Anticommutation bounds for the Kitaev model in a field on a wheel of 6 with spokes to alternate sites

With Pauli matrices X, Y, Z on 7 sites, H is the sum of
XᵢXⱼ on i–j = 1–2, 3–7, 4–5
YᵢYⱼ on i–j = 1–7, 3–4, 5–6
ZᵢZⱼ on i–j = 1–6, 2–3, 5–7
−Zᵢ on every site
Bound its lowest eigenvalue E₀.

Bounds, including those on the stars' eigenvalues, are rounded outwards (lower ones down, upper ones up). Percentages come from the printed bounds.

The 16 terms alone give E₀ ≥ −16×1 = −16. If strings P anticommute in pairs, (Σ cP)² = Σ c². Split H into such groups, and add up their minima:
  X₁X₂ + Y₁Y₇ − Z₁ ≥ −√3
  X₃X₇ + Y₃Y₄ − Z₃ ≥ −√3
  X₄X₅ + Y₅Y₆ + Z₅Z₇ ≥ −√3
  the 7 terms left, one by one, ≥ −7
So E₀ ≥ −3×√3 − 7×1 ≥ −12.197.

Halving some terms between two groups does better:
  0.5X₁X₂ + 0.5Y₁Y₇ + Z₁Z₆ ≥ −√1.5
  0.5X₁X₂ + 0.5Y₁Y₇ − Z₁ ≥ −√1.5
  0.5X₃X₇ + 0.5Y₃Y₄ + Z₂Z₃ ≥ −√1.5
  0.5X₃X₇ + 0.5Y₃Y₄ − Z₃ ≥ −√1.5
  0.5X₄X₅ + 0.5Y₅Y₆ + Z₅Z₇ ≥ −√1.5
  0.5X₄X₅ + 0.5Y₅Y₆ − Z₅ ≥ −√1.5
  the 4 terms left, one by one, ≥ −4
So E₀ ≥ −6×√1.5 − 4×1 ≥ −11.349.

Or split H into stars, each with the field on a site and half of each of its bonds. Their lowest eigenvalues are at least −1.659 for {1,3,5,7}, −1.582 for {2,6} and −1.225 for {4}, so E₀ ≥ −11.025.

From above, take a stabilizer state with Z₃ = Z₄ = Z₅ = Z₆ = +1 and Y₁Y₇ = Z₂Z₃ = −1. Then Z₂ = Z₂Z₃·Z₃ = −1 (frustrated). The other 9 terms average 0, as each anticommutes with one of these (X₁X₂ with Y₁Y₇, X₃X₇ with Z₃, X₄X₅ with Z₄, Y₃Y₄ with Z₃, Y₅Y₆ with Z₅, Z₁Z₆ with Y₁Y₇, Z₅Z₇ with Y₁Y₇, Z₁ with Y₁Y₇, …). So E₀ ≤ −6×1 + 1 = −5.

Diagonalization certifies −6.83885 ≤ E₀ ≤ −6.83884. Relative to that upper bound, the groups are 66% off, the stars 61% and the stabilizer state 27%. A moment bound minimizes ⟨H⟩ requiring only ⟨O†O⟩ ≥ 0, for O in the span of 1 and:
  the 21 single Paulis (70 moments after symmetry): E₀ ≥ −9.721, 42% off
  the 16 terms, knowing only which anticommute (Lovász): E₀ ≥ −10.953, 60% off
  the terms, with their true products (100 moments): E₀ ≥ −7.318, 7.0% off
  + all strings on a site or bond (658 moments, 0.2 s): E₀ ≥ −6.981, 2.1% off
  + products of touching terms (816 moments, 0.3 s): E₀ ≥ −6.911, 1.1% off
  + products of any two terms (1539 moments, 2 s): E₀ ≥ −6.83887, <0.001% off

Uncertified means of each type of term:
term | Lovász | last relaxation | a ground state
XX | −0.303 | −0.567 | −0.567
YY | −0.303 | −0.548 | −0.548
ZZ | −0.904 | 0.138 | 0.139
Z | 0.918 | 0.558 | 0.559